The Neumann gap of a pentomino

· A B
C D ·
E · ·

With ∂ψ/∂n = 0 on the boundary of these 5 unit squares, the continuum −∇² has λ₁ = 0. Bound λ₂. How good are the upper bounds from its area and moments?

Bounds are rounded outwards (lower ones down, upper ones up). Widths and ratios come from the printed bounds.

Let m be the mean of ψ on a square. Over adjacent pairs, Σ(m − m′)² ≤ ∫|∇ψ|², and the variance within the squares is at most ∫|∇ψ|²/π². Adding the variances between and within them gives 1/λ₂ ≤ 1/a + 1/π², where a is the gap of the squares' graph Laplacian.

The graph is a tree. Join every pair of squares by its path. By Cauchy–Schwarz, 5/a is at most the largest total length of the paths through one link.

link | smaller side | sizes | each side's summed distances to it | total length
AD | AB | 2, 3 | 1, 3 | 2×3 + 3×1 + 2×3 = 15
CD | CE | 2, 3 | 1, 3 | 2×3 + 3×1 + 2×3 = 15
AB | B | 1, 4 | 0, 6 | 4 + 6 = 10
CE | E | 1, 4 | 0, 6 | 4 + 6 = 10

So a ≥ 1/3 and λ₂ ≥ 0.322. The Laplacian has the diagonal (2, 1, 2, 2, 1). With 0.381 taken off it, the pivots are 1.62, 0.0013, 1.62, −285, 0.0027. Only D's is negative, so a > 0.381 and λ₂ ≥ 0.366. From above, try a bilinear ψ with these corner values:

  ·  14  18  22
−14   0  12  23
−18 −12   0   ·
−22 −23   ·   ·

Summed from A to E, ∫|∇ψ|² = (1048 + 424 + 1048 + 1728 + 424)/6 = 2336/3, ∫ψ² = (4864 + 12856 + 4864 + 864 + 12856)/36 = 9076/9 and ∫ψ = 0. Without its mean, ψ gives λ₂ ≤ 0.773. On triangles of diameter h, Crouzeix–Raviart elements with Liu's correction, and conforming linear ones, give these lower and upper bounds:

h | edges | lower | upper | width/upper | time
1 | 36 | 0.492 | 0.772 | 36% | 8 ms
1/2 | 132 | 0.549 | 0.653 | 16% | 20 ms
1/4 | 504 | 0.575 | 0.616 | 6.7% | 30 ms
1/8 | 1968 | 0.586 | 0.602 | 2.7% | 0.1 s (also bounding λ₃ to λ₆)

From the picture's lower left corner, the centroid is (13/10, 17/10), the variances of x and y are 193/300 and 193/300, and their covariance is 11/25. So x + y, less its mean, gives λ₂ ≤ 0.924, which is 1.5 times the table's 0.602. The disc of equal area (Szegő–Weinberger) gives 1.8412²π/5 ≤ 2.14, or 3.6 times.